Adsorbed layer on the stuffed kagome lattice, with V₁, V₁′, V₂, V₃ and ε_B

The infinite stuffed kagome lattice consists of the integer points (x, y), of type A where x and y are both even and B elsewhere, with metric R² = x² + xy + y². Each site has an occupation n = 0 or 1, and H = Σ V nᵢnⱼ, counting each pair once, with couplings labelled by symmetry class. A particle also costs ε_B on type B. The particles model adatoms on the top (A) and bridge (B) sites of a close-packed layer, ignoring any lower symmetry of the substrate.

class | R² | example | pairs per site
1 | 1 | (0,0) to (1,0), A–B | 3/2
1′ | 1 | (1,0) to (0,1), B–B | 3/2
2 | 3 | (0,0) to (1,1), A–B | 3/2
3 | 4 | (0,1) to (2,1), B–B, ends share no class-1 neighbours | 3/2

Bound the least energy per site E₀ at each coverage θ from 0 to 1, for (V₁, V₁′, V₂, V₃, ε_B) = (4, 1, −1, 1, 0), (8, 6, −2, 1, 8), (8, 8, −5, 4, 1), (4, 4, 1, 1, 1), (12, 7, 2, 4, 0) and (3, 1, 2, 2, 0).

With spatial averages θ = ⟨n⟩ and P = ⟨nᵢnⱼ⟩, the energy per site is E = (3/2)V₁P₁ + (3/2)V₁′P₁′ + (3/2)V₂P₂ + (3/2)V₃P₃ + (3/4)ε_B θ_B. An inequality that holds in every state of a small cluster can be averaged over all the cluster's symmetry images. That makes it a linear constraint on these moments in any configuration, periodic or not. Below, a, b, c, … are the values on a cluster's sites, in order, and brackets give the classes of their pairs. Coexisting domains of two structures attain the chord between their points (θ, E). Kanamori's method proves a chord to be E₀ by writing E minus the chord as a sum of nonnegative terms. Overall θ = (θ_A + 3θ_B)/4.

For (4, 1, −1, 1, 0), E = 6P₁ + (3/2)P₁′ − (3/2)P₂ + (3/2)P₃. A search of periodic cells suggests these structures, with moments (θ_A, θ_B, P₁, P₁′, P₂, P₃):
I: the empty lattice; (0, 0, 0, 0, 0, 0); θ = 0, E = 0
II: particles only where x − y ≡ 0 mod 3 (12-site √3×√3 cell); (1/3, 1/3, 0, 0, 1/3, 0); θ = 1/3, E = −1/2
III: particles only at (0,0), (1,1), (2,1), (1,2), (3,2), (2,3), (3,3), with periods (4,0), (0,4) (16-site 2×2 cell); (1/4, 1/2, 0, 1/4, 1/4, 0); θ = 7/16, E = 0
IV: vacancies only where x − y ≡ 0 mod 3 (12-site √3×√3 cell); (2/3, 2/3, 1/3, 1/3, 2/3, 1/3); θ = 2/3, E = 2
V: vacancies on type A and particles on type B; (0, 1, 0, 1, 0, 1); θ = 3/4, E = 3
VI: the full lattice; (1, 1, 1, 1, 1, 1); θ = 1, E = 15/2

On the pair a (0,0), b (1,1) [types AB; in class 2], L₁ = ⟨a(1−b)⟩ = θ_A − P₂ ≥ 0.
On the triangle a (0,0), b (1,0), c (1,1) [types ABB; ab in class 1; bc in 1′; ac in 2], the integer N = a+b−c has ⟨N⟩ = θ_A and ⟨N²⟩ = θ_A + 2θ_B + 2P₁ − 2P₁′ − 2P₂, so N(N−1) ≥ 0 gives L₂ = θ_B + P₁ − P₁′ − P₂ ≥ 0.
Chord I–II is exact, as E + (3/2)θ = (3/8)L₁ + (9/8)L₂ + (39/8)P₁ + (21/8)P₁′ + (3/2)P₃ ≥ 0.
On (0,0), (1,0), (0,1) [types ABB; ab, ac in 1; bc in 1′], (a+b+c−1)(a+b+c−2) ≥ 0 gives L₃ = 1 − θ_A − 2θ_B + 2P₁ + P₁′ ≥ 0.
Chord II–III is exact, as E − ((24/5)θ − 21/10) = (9/10)L₁ + (3/5)L₂ + (21/10)L₃ + (6/5)P₁ + (3/2)P₃ ≥ 0.
On (0,1), (2,1) [types BB; in class 3], L₄ = ⟨(1−a)(1−b)⟩ = 1 − 2θ_B + P₃ ≥ 0.
On (0,0), (−2,1), (0,1) [types ABB; ac in 1; ab in 2; bc in 3], (b+c−a)(b+c−a−1) ≥ 0 gives L₅ = θ_A − P₁ − P₂ + P₃ ≥ 0.
Chord III–IV is exact, as E − ((96/11)θ − 42/11) = (3/22)L₁ + (12/11)L₂ + (57/22)L₃ + (27/22)L₄ + (3/11)L₅ ≥ 0.
On (0,0), (1,0) [types AB; in class 1], L₆ = ⟨(1−a)(1−b)⟩ = 1 − θ_A − θ_B + P₁ ≥ 0.
Chord IV–V is exact, as E − (12θ − 6) = (3/2)L₁ + (3/2)L₃ + (3/2)L₄ + 3L₆ ≥ 0.
On (1,0), (0,1) [types BB; in class 1′], L₇ = ⟨(1−a)(1−b)⟩ = 1 − 2θ_B + P₁′ ≥ 0.
Chord V–VI is exact, as E − (18θ − 21/2) = (3/2)L₁ + (3/2)L₄ + 6L₆ + (3/2)L₇ + (3/2)(1 − θ_B) ≥ 0.

So at chemical potential μ the ground state has θ = 1/3 for −3/2 < μ < 24/5, θ = 7/16 for 24/5 < μ < 96/11, θ = 2/3 for 96/11 < μ < 12 and θ = 3/4 for 12 < μ < 18. A linear program at fixed θ also bounds E₀, starting from the range that the one-site moments leave each term alone (Fréchet's inequalities). The table gives its bound at the θ of II, III, IV and V as larger clusters are admitted, and the worst gap there, relative to the 735/512 by which III beats a random arrangement with the same θ, which has E = 735/512.

θ | 1/3 | 7/16 | 2/3 | 3/4 | gap
each term alone (Fréchet) | −1/2 | −21/32 | 7/4 | 3 | 46%
plus L on ≤ 3 sites | −1/2 | 0 | 2 | 3 | 0

For (8, 6, −2, 1, 8), E = 6θ_B + 12P₁ + 9P₁′ − 3P₂ + (3/2)P₃. The candidates are:
I: θ = 0, E = 0
VII: particles on type A and vacancies on type B; (1, 0, 0, 0, 0, 0); θ = 1/4, E = 0
II: θ = 1/3, E = 1
VIII: particles only at (0,0), (2,0), (0,1), (3,1), (0,2), (1,2), with periods (2,2), (−2,4) (12-site √3×√3 cell); (1, 1/3, 1/3, 0, 1/3, 0); θ = 1/2, E = 5
IV: θ = 2/3, E = 19/2
VI: θ = 1, E = 51/2

Chord I–VII is exact, as E = 3L₂ + 3θ_B + 9P₁ + 12P₁′ + (3/2)P₃ ≥ 0.
Chord VII–II is exact, as E − (12θ − 3) = 3L₂ + 3L₃ + 3P₁ + 9P₁′ + (3/2)P₃ ≥ 0.
On the sites of L₁, L₈ = ⟨b(1−a)⟩ = θ_B − P₂ ≥ 0.
On (0,1), (1,1), (2,1) [types BBB; ab, bc in 1′; ac in 3], (a+b+c−1)(a+b+c−2) ≥ 0 gives L₉ = 1 − 3θ_B + 2P₁′ + P₃ ≥ 0.
Chord II–VIII is exact, as E − (24θ − 7) = 6L₃ + 3L₈ + L₉ + P₁′ + (1/2)P₃ ≥ 0.
On (1,0), (0,1), (1,1) [types BBB; all pairs in class 1′], (a+b+c−1)(a+b+c−2) ≥ 0 gives L₁₀ = 1 − 3θ_B + 3P₁′ ≥ 0.
Chord VIII–IV is exact, as E − (27θ − 17/2) = (21/4)L₃ + (3/2)L₆ + 3L₈ + (3/2)L₉ + (1/4)L₁₀ ≥ 0.
Chord IV–VI is exact, as E − (48θ − 45/2) = (3/2)L₄ + 12L₆ + 9L₇ + 3L₈ ≥ 0.
So θ = 1/4 for 0 < μ < 12, θ = 1/3 for 12 < μ < 24, θ = 1/2 for 24 < μ < 27 and θ = 2/3 for 27 < μ < 48. At θ = 1/3 the linear program's bound, with Fréchet's inequalities always kept, drops from 1 to 1/2 without L₃. No other single L matters there.

For (8, 8, −5, 4, 1), E = (3/4)θ_B + 12P₁ + 12P₁′ − (15/2)P₂ + 6P₃. The candidates are:
I: θ = 0, E = 0
II: θ = 1/3, E = −9/4
IX: vacancies only at (0,0), (1,1), (2,1), (1,2), (3,2), (2,3), (3,3), with periods (4,0), (0,4) (16-site 2×2 cell); (3/4, 1/2, 1/4, 1/4, 1/2, 0); θ = 9/16, E = 21/8
IV: θ = 2/3, E = 11/2
X: vacancies only at (0,1), (3,1), (1,2), with periods (2,2), (−2,4) (12-site √3×√3 cell); (1, 2/3, 2/3, 1/3, 2/3, 1/3); θ = 3/4, E = 19/2
VI: θ = 1, E = 93/4

Chord I–II is exact, as E + (27/4)θ = (27/16)L₁ + (93/16)L₈ + 12P₁ + 12P₁′ + 6P₃ ≥ 0.
Chord II–IX is exact, as E − ((234/11)θ − 411/44) = (15/11)L₂ + (117/22)L₃ + (135/22)L₈ + (177/44)L₉ + (87/44)P₃ ≥ 0.
Chord IX–IV is exact, as E − ((138/5)θ − 129/10) = (51/10)L₃ + (51/20)L₄ + (9/5)L₆ + (15/2)L₈ + (69/20)L₉ ≥ 0.
Chord IV–X is exact, as E − (48θ − 53/2) = (17/4)L₄ + 12L₆ + (17/2)L₇ + (15/2)L₈ + (7/4)L₉ ≥ 0.
Chord X–VI is exact, as E − (55θ − 127/4) = 6L₄ + 12L₆ + 12L₇ + (15/2)L₈ + (7/4)(1 − θ_A) ≥ 0.
So θ = 1/3 for −27/4 < μ < 234/11, θ = 9/16 for 234/11 < μ < 138/5, θ = 2/3 for 138/5 < μ < 48 and θ = 3/4 for 48 < μ < 55.

For (4, 4, 1, 1, 1), E = (3/4)θ_B + 6P₁ + 6P₁′ + (3/2)P₂ + (3/2)P₃. The candidates are:
I: θ = 0, E = 0
VII: θ = 1/4, E = 0
II: θ = 1/3, E = 3/4
VIII: θ = 1/2, E = 11/4
IV: θ = 2/3, E = 6
X: θ = 3/4, E = 8
VI: θ = 1, E = 63/4

Chord I–VII is exact, as E = (3/4)θ_B + 6P₁ + 6P₁′ + (3/2)P₂ + (3/2)P₃ ≥ 0.
On a (2,−1), b (0,0), c (1,0), d (0,1) [types BABB; bc, bd in 1; ac, cd in 1′; ab in 2; ad in 3], N = a+b+c+d has ⟨N⟩ = θ_A + 3θ_B and ⟨N²⟩ = θ_A + 3θ_B + 4P₁ + 4P₁′ + 2P₂ + 2P₃, so (N−1)(N−2) ≥ 0 gives L₁₁ = 1 − θ_A − 3θ_B + 2P₁ + 2P₁′ + P₂ + P₃ ≥ 0.
Chord VII–II is exact, as E − (9θ − 9/4) = (3/4)L₃ + (3/2)L₁₁ + (3/2)P₁ + (9/4)P₁′ ≥ 0.
Chord II–VIII is exact, as E − (12θ − 13/4) = (3/2)L₃ + (1/4)L₁₀ + (3/2)L₁₁ + (3/4)P₁′ ≥ 0.
On the sites of L₁₁, N = a+b+c+d has ⟨N⟩ = θ_A + 3θ_B and ⟨N²⟩ = θ_A + 3θ_B + 4P₁ + 4P₁′ + 2P₂ + 2P₃, so (N−2)(N−3) ≥ 0 gives L₁₂ = 3 − 2θ_A − 6θ_B + 2P₁ + 2P₁′ + P₂ + P₃ ≥ 0.
Chord VIII–IV is exact, as E − ((39/2)θ − 7) = (9/8)L₃ + (3/4)L₆ + (5/8)L₁₀ + (3/2)L₁₂ ≥ 0.
Chord IV–X is exact, as E − (24θ − 10) = 3L₆ + (9/4)L₇ + (1/4)L₁₀ + (3/2)L₁₂ ≥ 0.
On the sites of L₁, L₁₃ = ⟨(1−a)(1−b)⟩ = 1 − θ_A − θ_B + P₂ ≥ 0.
Chord X–VI is exact, as E − (31θ − 61/4) = (3/2)L₄ + 6L₆ + 6L₇ + (3/2)L₁₃ + (1/4)(1 − θ_A) ≥ 0.
So θ = 1/4 for 0 < μ < 9, θ = 1/3 for 9 < μ < 12, θ = 1/2 for 12 < μ < 39/2, θ = 2/3 for 39/2 < μ < 24 and θ = 3/4 for 24 < μ < 31. At θ = 1/2 the linear program's bound drops from 11/4 to 19/8 without L₃ and 21/8 without L₁₀. No other single L matters there.

For (12, 7, 2, 4, 0), E = 18P₁ + (21/2)P₁′ + 3P₂ + 6P₃. The candidates are:
I: θ = 0, E = 0
VII: θ = 1/4, E = 0
II: θ = 1/3, E = 1
III: θ = 7/16, E = 27/8
XI: particles only at (1,0), (0,1), (2,1), (3,1), (1,2), (1,3), with periods (2,2), (−2,4) (12-site √3×√3 cell); (0, 2/3, 0, 1/3, 0, 1/3); θ = 1/2, E = 11/2
V: θ = 3/4, E = 33/2
VI: θ = 1, E = 75/2

Chord I–VII is exact, as E = 18P₁ + (21/2)P₁′ + 3P₂ + 6P₃ ≥ 0.
Chord VII–II is exact, as E − (12θ − 3) = 3L₁₁ + 12P₁ + (9/2)P₁′ + 3P₃ ≥ 0.
Chord II–III is exact, as E − ((114/5)θ − 33/5) = (27/10)L₃ + (9/10)L₉ + 3L₁₁ + (33/5)P₁ + (21/10)P₃ ≥ 0.
On the sites of L₅, (a+b+c−1)(a+b+c−2) ≥ 0 gives L₁₄ = 1 − θ_A − 2θ_B + P₁ + P₂ + P₃ ≥ 0.
Chord III–XI is exact, as E − (34θ − 23/2) = (1/2)L₁ + (11/2)L₃ + (5/2)L₉ + (7/2)L₁₄ + (7/2)P₁ ≥ 0.
Chord XI–V is exact, as E − (44θ − 33/2) = (11/2)L₃ + 3L₄ + (5/2)L₁₂ + (1/2)L₁₄ + (3/2)P₁ ≥ 0.
Chord V–VI is exact, as E − (84θ − 93/2) = 6L₄ + 18L₆ + (21/2)L₇ + 3L₁₃ + 9(1 − θ_B) ≥ 0.
So θ = 1/4 for 0 < μ < 12, θ = 1/3 for 12 < μ < 114/5, θ = 7/16 for 114/5 < μ < 34, θ = 1/2 for 34 < μ < 44 and θ = 3/4 for 44 < μ < 84.

For (3, 1, 2, 2, 0), E = (9/2)P₁ + (3/2)P₁′ + 3P₂ + 3P₃. The candidates are:
I: θ = 0, E = 0
VII: θ = 1/4, E = 0
XII: particles only at (1,0), (3,0), (0,1), (3,1), (0,3), (1,3), with periods (4,0), (0,4) (16-site 2×2 cell); (0, 1/2, 0, 1/4, 0, 0); θ = 3/8, E = 3/8
XI: θ = 1/2, E = 3/2
V: θ = 3/4, E = 9/2
VI: θ = 1, E = 12

Chord I–VII is exact, as E = (9/2)P₁ + (3/2)P₁′ + 3P₂ + 3P₃ ≥ 0.
Chord VII–XII is exact, as E − (3θ − 3/4) = (3/4)L₁₁ + 3P₁ + (9/4)P₂ + (9/4)P₃ ≥ 0.
Chord XII–XI is exact, as E − (9θ − 3) = (3/4)L₉ + (9/4)L₁₄ + (9/4)P₁ + (3/4)P₂ ≥ 0.
Chord XI–V is exact, as E − (12θ − 9/2) = (3/4)L₄ + (3/4)L₁₂ + (3/2)L₁₄ + (3/2)P₁ + (3/4)P₂ ≥ 0.
Chord V–VI is exact, as E − (30θ − 18) = 3L₄ + (9/2)L₆ + (3/2)L₇ + 3L₁₃ + 6(1 − θ_B) ≥ 0.
So θ = 1/4 for 0 < μ < 3, θ = 3/8 for 3 < μ < 9, θ = 1/2 for 9 < μ < 12 and θ = 3/4 for 12 < μ < 30.

The searches whose results were kept took 0.5 s.